Exactly solvable pieces for the SU(6) Heisenberg model on a partly triangle-decorated hexagonal close-packed lattice, J = (1, 1, 2/3)

SU(6) spins, each with six colours, sit on the infinite hexagonal close-packed lattice with an extra site joined to both ends of each bond of one kind. Its 3D cell has eight sites (A1, A2, B1 to B6), and A1(1,0,0) is A1 shifted by (1,0,0) cells. Each cell's 24 bonds form three symmetry classes:
class 1, J₁ = 1: A1–A1(1,0,0), A1–A1(0,1,0), A1–A1(1,1,0), A2–A2(1,0,0), A2–A2(0,1,0), A2–A2(1,1,0) (original bonds, making sheets)
class 2, J₂ = 1: A1–B1, A1–B1(−1,0,0), A1–B2, A1–B2(1,1,0), A1–B5, A1–B5(0,−1,0), A2–B3, A2–B3(−1,−1,0), A2–B4, A2–B4(−1,0,0), A2–B6, A2–B6(0,−1,0) (making sheets)
class 3, J₃ = 2/3: A1–A2, A1–A2(−1,0,0), A1–A2(0,1,0), A1–A2(0,0,1), A1–A2(−1,0,1), A1–A2(0,1,1) (original bonds, making a connected net)
H = Σ J Pᵢⱼ counts each bond once, and Pᵢⱼ swaps two sites' colours. Bound the ground-state energy per site, e.

Decimal bounds are rounded outwards (lower ones down, upper ones up). Gaps and percentages come from the printed numbers.

Let pₖ be the mean of ⟨P⟩ over class k. The classes have 3/4, 3/2 and 3/4 bonds per site, so e = (3/4)p₁ + (3/2)p₂ + (1/2)p₃. An operator inequality on a small piece, averaged over its symmetry copies, constrains p₁, p₂ and p₃ in any state. Minimizing e under such constraints gives a lower bound. A piece's sites are numbered as listed. The sum C of all swaps within a set equals Σ (column − row) over the boxes of its Young diagram, which has at most six rows, and subsets' diagrams combine by the Littlewood–Richardson rule. Diagrams are given by row lengths, in the order of the C terms.

Single bonds allow −1 ≤ p₁, p₂, p₃ ≤ 1, so e ≥ −11/4, with the optimum p = (−1, −1, −1).

Stars.
(a) On the six-arm star {A1, B1, B2, B5, B1(−1,0,0), B5(0,−1,0), B2(1,1,0)}, P₁₂+P₁₃+P₁₄+P₁₅+P₁₆+P₁₇ = C(1…7) − C(2…7) has minimum −5, at [2,1⁵] [2,1⁴] (C = −14, −9), and next −4, for example at [2,2,1³] [2,2,1,1] (C = −9, −5). Its six bonds of class 2 give 6p₂ ≥ −5, which the last optimum's −6 violates.
(b) On the twelve-arm star {A1, A2, B1, B2, B5, A2(−1,0,0), A2(0,1,0), A2(0,0,1), B1(−1,0,0), B5(0,−1,0), A2(−1,0,1), A2(0,1,1), B2(1,1,0)}, P₁₂+P₁₃+P₁₄+P₁₅+P₁₆+P₁₇+P₁₈+P₁₉+P₁,₁₀+P₁,₁₁+P₁,₁₂+P₁,₁₃ = C(1…13) − C(2…13) has minimum −5, at [3,3,2³,1] [3,3,2³] (C = −17, −12), [3³,2,1,1] [3³,2,1] (C = −14, −9), [4,2⁴,1] [4,2⁴] (C = −15, −10) and others, and next −4. Its six class-2 and six class-3 bonds give 6p₂ + 6p₃ ≥ −5, which the last optimum's −12 violates.
(c) The twelve-arm star {A1, B1, B2, B5, A1(1,0,0), A1(−1,0,0), A1(0,1,0), A1(0,−1,0), B1(−1,0,0), B5(0,−1,0), A1(1,1,0), A1(−1,−1,0), B2(1,1,0)} has the levels of (b). Its six class-1 and six class-2 bonds give 6p₁ + 6p₂ ≥ −5, which the last optimum's −12 violates.
By (a), (b) and (c), e = (1/24)(6p₂) + (1/12)(6p₂ + 6p₃) + (1/8)(6p₁ + 6p₂) ≥ −5/24 − 5/12 − 5/8 = −5/4, now at p = (0, −5/6, 0).

Simplices gain nothing, as p = (0, −5/6, 0) still satisfies all 4 inequalities kept for these pieces, which aren't listed here.

Complete multipartite pieces gain nothing, as p = (0, −5/6, 0) still satisfies all 13 inequalities kept for these pieces, which aren't listed here.

Pieces with weighted inner bonds.
(d) On the triangle {B1, A1, A1(1,0,0)}, 2(P₁₂+P₁₃) − P₂₃ = 2C(1…3) − 3C(2,3) has minimum −3, at [1³] [1,1] (C = −3, −1) and [2,1] [2] (C = 0, 1), and next 3, for example at [2,1] [1,1] (C = 0, −1). Its bonds 2–3 (class 1) and 1–2, 1–3 (class 2), counted with their weights, give −p₁ + 4p₂ ≥ −3, which the last optimum's −10/3 violates.
The new optimum also rests on a piece of an earlier kind.
(e) On the 18-arm star {A1, A2, B1, B2, B5, A1(1,0,0), A1(−1,0,0), A1(0,1,0), A1(0,−1,0), A2(−1,0,0), A2(0,1,0), A2(0,0,1), B1(−1,0,0), B5(0,−1,0), A1(1,1,0), A1(−1,−1,0), A2(−1,0,1), A2(0,1,1), B2(1,1,0)}, the sum of the 18 swaps = C(1…19) − C(2…19) has minimum −5, at [4³,3,3,1] [4³,3,3] (C = −14, −9), [4⁴,2,1] [4⁴,2] (C = −12, −7), [5,4,3³,1] [5,4,3³] (C = −11, −6) and others, and next −4. Its six class-1, six class-2 and six class-3 bonds give 6p₁ + 6p₂ + 6p₃ ≥ −5, which the last optimum's −5 just meets.
By (c), (e) and (d), e = (1/15)(6p₁ + 6p₂) + (1/12)(6p₁ + 6p₂ + 6p₃) + (3/20)(−p₁ + 4p₂) ≥ −1/3 − 5/12 − 9/20 = −6/5, now at p = (−1/15, −23/30, 0).

Trial states give upper bounds.
A group of n sites, antisymmetrized in n colours, has P = −1 inside. Between groups of n and m sites with s colours in common, ⟨P⟩ = s/(nm).
Colour {A1, B5, A1(0,1,0), B1(0,1,0), B5(0,−1,0)} with 1,2,3,4,5, {A2, B6, A2(0,1,0), B3(0,1,0), B4(−1,1,0)} with 1,2,4,5,6, {B1} with 6, {B2} with 6, {B3} with 3, {B4} with 3, {B2(0,1,0)} with 6 and {B6(0,1,0)} with 3, and repeat by (1,2,0), (1,0,0) and (0,0,1). Then p₁ = (2 × (−1) + 10 × 1/5)/12 = 0, p₂ = (8 × (−1) + 12 × 0 + 4 × 1/5)/24 = −3/10 and p₃ = 4/25, so e ≤ −37/100 = −0.37.
Random colours have e = 11/24, and the trial state gains 497/600 on that.

Each row keeps the pieces above it, except in the last column. Gaps run from the exact fractions above to the −37/100 of the trial state, relative to that gain.
pieces added | inequalities kept for these pieces (the strongest for each left side) | e ≥ | gap | e ≥ from these and single bonds
single bonds | 6 | −2.7500 | 287% | −2.7500
stars | 7 | −1.2500 | 106% | −1.2500
simplices | 4 | −1.2500 | 106% | −2.7500
complete multipartite pieces | 13 | −1.2500 | 106% | −2.5000
pieces with weighted inner bonds | 86 | −1.2000 | 100% | −2.5000
The last column also rests on:
  4p₁ + 2p₂ + 4p₃ ≥ −8, from equal weights on the complete bipartite graph of 2 + 5 sites {A1, A1(1,0,0), A2, B1, A1(0,−1,0), A2(0,0,1), A1(1,1,0)}
  5p₁ + 4p₂ + 8p₃ ≥ −13, from weights 2 (1–3, 1–4, 1–5, 1–6, 1–7, 2–3, 2–4, 2–5, 2–6, 2–7) and −3 (1–2) on the 7-site piece {A1, A1(1,0,0), A2, B1, A1(0,−1,0), A2(0,0,1), A1(1,1,0)}
  for complete multipartite pieces, e = (1/4)p₁ + (5/4)p₂ + (1/8)(4p₁ + 2p₂ + 4p₃) ≥ −1/4 − 5/4 − 1 = −5/2
  for pieces with weighted inner bonds, e = (7/16)p₁ + (5/4)p₂ + (1/16)(5p₁ + 4p₂ + 8p₃) ≥ −7/16 − 5/4 − 13/16 = −5/2
Of the inequalities kept in all rows together, 103 aren't printed above, as no bound in the table needs them.

So −1.2000 ≤ e ≤ −0.3700. The trial state leaves slack 16/5 in (c), 104/25 in (e) and 9/5 in (d). Multiplied by 1/15, 1/12 and 3/20, that is 25.7%, 41.8% and 32.5% of the gap of 83/100. With e ≤ −37/100, single bonds and the lettered inequalities force p₁ ≤ 0.797; −0.767 ≤ p₂ ≤ 0.297; p₃ ≥ −0.880.

With unweighted pieces alone, the bound depends on the number of colours as follows:
colours | inequalities that decide | e ≥
2 | 6p₂ + 6p₃ ≥ −1 (twelve-arm star); p₁ + 2p₂ ≥ 0 (triangle); 3p₁ + 6p₃ ≥ 1 (triangular bipyramid) | 0
3 | 6p₂ ≥ −2 (six-arm star); 6p₂ + 6p₃ ≥ −2 (twelve-arm star); 6p₁ + 6p₂ ≥ −2 (twelve-arm star) | −1/2
4 | 6p₂ ≥ −3 (six-arm star); 6p₂ + 6p₃ ≥ −3 (twelve-arm star); 6p₁ + 6p₂ ≥ −3 (twelve-arm star) | −3/4
5 | 6p₂ ≥ −4 (six-arm star); 6p₂ + 6p₃ ≥ −4 (twelve-arm star); 6p₁ + 6p₂ ≥ −4 (twelve-arm star) | −1
6 | 6p₂ ≥ −5 (six-arm star); 6p₂ + 6p₃ ≥ −5 (twelve-arm star); 6p₁ + 6p₂ ≥ −5 (twelve-arm star) | −5/4
8 | p₂ ≥ −1 (bond); 6p₁ + 6p₂ ≥ −7 (twelve-arm star); 6p₁ + 6p₂ + 6p₃ ≥ −7 (18-arm star) | −13/8